Second-order bounds on the C2–N3 π bond order in 2-aminopyrimidine

2-Aminopyrimidine, C₄H₅N₃, is the planar ring N–C(NH₂)–N–CH–CH–CH, numbered 1 to 6 in that order, with N7 on C2. The ring atoms lie on a circle in the yz plane, with z pointing from its centre to C2 and numbers increasing from +z towards +y, and outside bonds are radial (120° angles within substituents). Its bonds, and their symmetric copies, are N1–C2 = 1.34, N3–C4 = 1.33, C4–C5 = 1.40, C2–N7 = 1.35, N–H = 1.01 and C–H = 1.09 Å. Ĥ is the Coulomb Hamiltonian of 8 π electrons (42 more are frozen) in 7 orbitals: π₁² π₂² π₃² π₄² of Hartree–Fock (RHF) in cc-pVDZ, and the 3 virtual π combinations closest to the STO-3G space. Its rounded integrals define a finite-basis problem, not the continuum one. Energies are in Eh, with totals counted from E(RHF) = −317.762 Eh. The Fock levels are π₁ −0.587 (29% on C2), π₂ −0.462 (51% on N7), π₃ −0.410 (32% each on N1 and N3), π₄ −0.316 (36% on C5), π₅ 0.207 (32% each on C4 and C6), π₆ 0.244 (39% on C2) and π₇ 0.449 (19% on C2). Percentages are uncertified weights of orbitals on atoms and, below, of vectors in excitations i → a of the RHF determinant (only the largest are listed).

ψ is the lowest of 260 ¹A₁ states (in C₂v), and A is the C2–N3 π bond order, ½(u†v + v†u) summed over spin, for their atomic p_x orbitals u and v, averaged over its C₂v images. Operators are projected on these states. Atomic orbitals are the valence STO-3G functions, projected on the active orbitals and Löwdin-orthogonalized. Enclose ⟨A⟩ in ψ with a width quadratic in the error of the trial states φ: Ritz vectors in the Hartree–Fock determinant's Krylov spaces. A sharp floor under the second level may be used. Bounds are rounded outwards. Widths are taken from the printed bounds; other table entries, intermediate steps and diagnostics use unrounded values.

As exceptions, shares of the width and ratios quoted in the text come from the printed numbers. The bound s on the sine of φ's angle to ψ is rounded up.

The one-electron matrix of A has the rounded eigenvalues −0.354, 0 (×5), 0.354. Filling the unrounded ones from either end with 4 pairs gives A₋ = −0.71 ≤ A ≤ A₊ = 0.71. The second ¹A₁ level (77% π₄ → π₆), rounded down, is β = 0.276. A verified Cholesky factorization of Ĥ − β plus a rank-one term proves that only ψ lies below it (this step needs the whole matrix, and is not timed below). Let E and a be the means in φ, r = (Ĥ − E)φ, σ = ‖r‖ and f = (A − a)φ. By Temple and Eckart, the sine of φ's angle to ψ is at most s = σ/√(σ² + (β − E)²).

For x ⊥ φ, subtracting [Ĥ, |x⟩⟨φ| − |φ⟩⟨x|] from A leaves ⟨A⟩ unchanged since ψ is an eigenstate (the hypervirial theorem). In φ, the mean becomes a′ = a − 2⟨r, x⟩ and the spread ρ = ‖f − Kx‖, where K is Ĥ − E projected off φ. Splitting ψ along and across φ then puts ⟨A⟩ between a′ ∓ 2sρ + s²(A∓ − a′ ∓ 2σ‖x‖), and solving Kx ≈ f removes the term linear in s.

Krylov 6 has E = −0.0660 and σ = 0.009469, so s = 0.009469/√(0.009469² + 0.3420²) ≈ 0.0277. It has a = 0.55817, ‖f‖ = 0.2513 and ⟨r, f⟩ = −0.000326. On f, K has mean 0.74772 and root mean square 0.80745, so the best multiple is x = (0.74772/0.80745²) f = 1.15 f, with ρ = 0.2513×√(1 − (0.74772/0.80745)²) ≈ 0.095. With x minimizing ρ among m vectors f, Kf, …:
m | ms | ρ | ‖x‖ | a′ | 2sρ | lower | upper
0 | – | 0.251 | 0 | 0.55817 | 0.0139 | 0.543 | 0.573
1 | 2 | 0.0948 | 0.288 | 0.55891 | 0.00525 | 0.552 | 0.565
2 | 6 | 0.0466 | 0.377 | 0.55947 | 0.00258 | 0.5559 | 0.5622
4 | 10 | 0.0154 | 0.426 | 0.55995 | 0.000853 | 0.5581 | 0.5610
8 | 15 | 0.00129 | 0.437 | 0.56002 | 7.12×10⁻⁵ | 0.5589 | 0.5603
16 | 22 | 7.67×10⁻⁶ | 0.437 | 0.56004 | 4.24×10⁻⁷ | 0.5590 | 0.5602

At m = 8 the bounds are 0.56002 − 7.12×10⁻⁵ − 0.000766×(1.270 + 0.0083) and 0.56002 + 7.12×10⁻⁵ + 0.000766×(0.150 + 0.0083). The two terms in ρ are then 10% of the width, against 93% at m = 0. The last x is 28% π₄ → π₆, 24% π₂ → π₆ and 15% π₂ → π₇, and its largest contributions to a′ − a are 0.0016 (π₄ → π₆) and 0.00017 (π₂ → π₆).

Diagonalization gives 0.5600004, from which these errors are counted. Each row uses the first m within 15% of its best width (before clipping to A's range), and the last column divides its width by 0.0200, the distance from RHF's 0.5800 to the uncertified true 0.5600 (A₋ or A₊ marks a bound no better than that):
φ | dimension | σ | s | error of a | of the last a′ | width at m = 0 | m used | lower | upper | relative width
RHF | 1 | 0.235 | 0.648 | 0.020 | 0.032 | 1.0 | 2 | −0.13 | A₊ | 42
Krylov 2 | 2 | 0.0966 | 0.281 | 0.00046 | 0.0057 | 0.39 | 8 | 0.45 | 0.59 | 7.0
Krylov 4 | 4 | 0.0275 | 0.0804 | −0.0040 | 0.00033 | 0.091 | 8 | 0.5516 | 0.5617 | 0.51
Krylov 6 | 6 | 0.00947 | 0.0277 | −0.0018 | 3.9×10⁻⁵ | 0.030 | 8 | 0.5589 | 0.5603 | 0.070
Krylov 8 | 8 | 0.00329 | 0.00964 | −0.00057 | 2.9×10⁻⁶ | 0.0099 | 16 | 0.55988 | 0.56002 | 0.0070
Krylov 12 | 12 | 0.000273 | 0.000800 | −3.4×10⁻⁵ | 2.0×10⁻⁸ | 0.00081 | 16 | 0.5599996 | 0.5600006 | 5.0×10⁻⁵

From Krylov 2 to Krylov 12, s falls 350-fold, the plain width 480-fold and the corrected one 140000-fold. The RHF value, 0.58001742, is first excluded by Krylov 4, and Krylov 12 proves that correlation in this space lowers ⟨A⟩ by 0.0200168 to 0.0200179. Of the uncertified shift, −0.0200, changes of occupation (chiefly π₃ −0.074, π₄ −0.059, π₅ +0.079, π₆ +0.066 and π₇ +0.033) supply −0.0241. The other 0.0041 is off-diagonal, A_pq times the density matrix, with its largest terms from π₄–π₆ (2×0.0804×0.0455 ≈ 0.0073), π₁–π₄ (2×0.153×(−0.0105) ≈ −0.0032) and π₁–π₆ (2×0.0767×0.0177 ≈ 0.0027).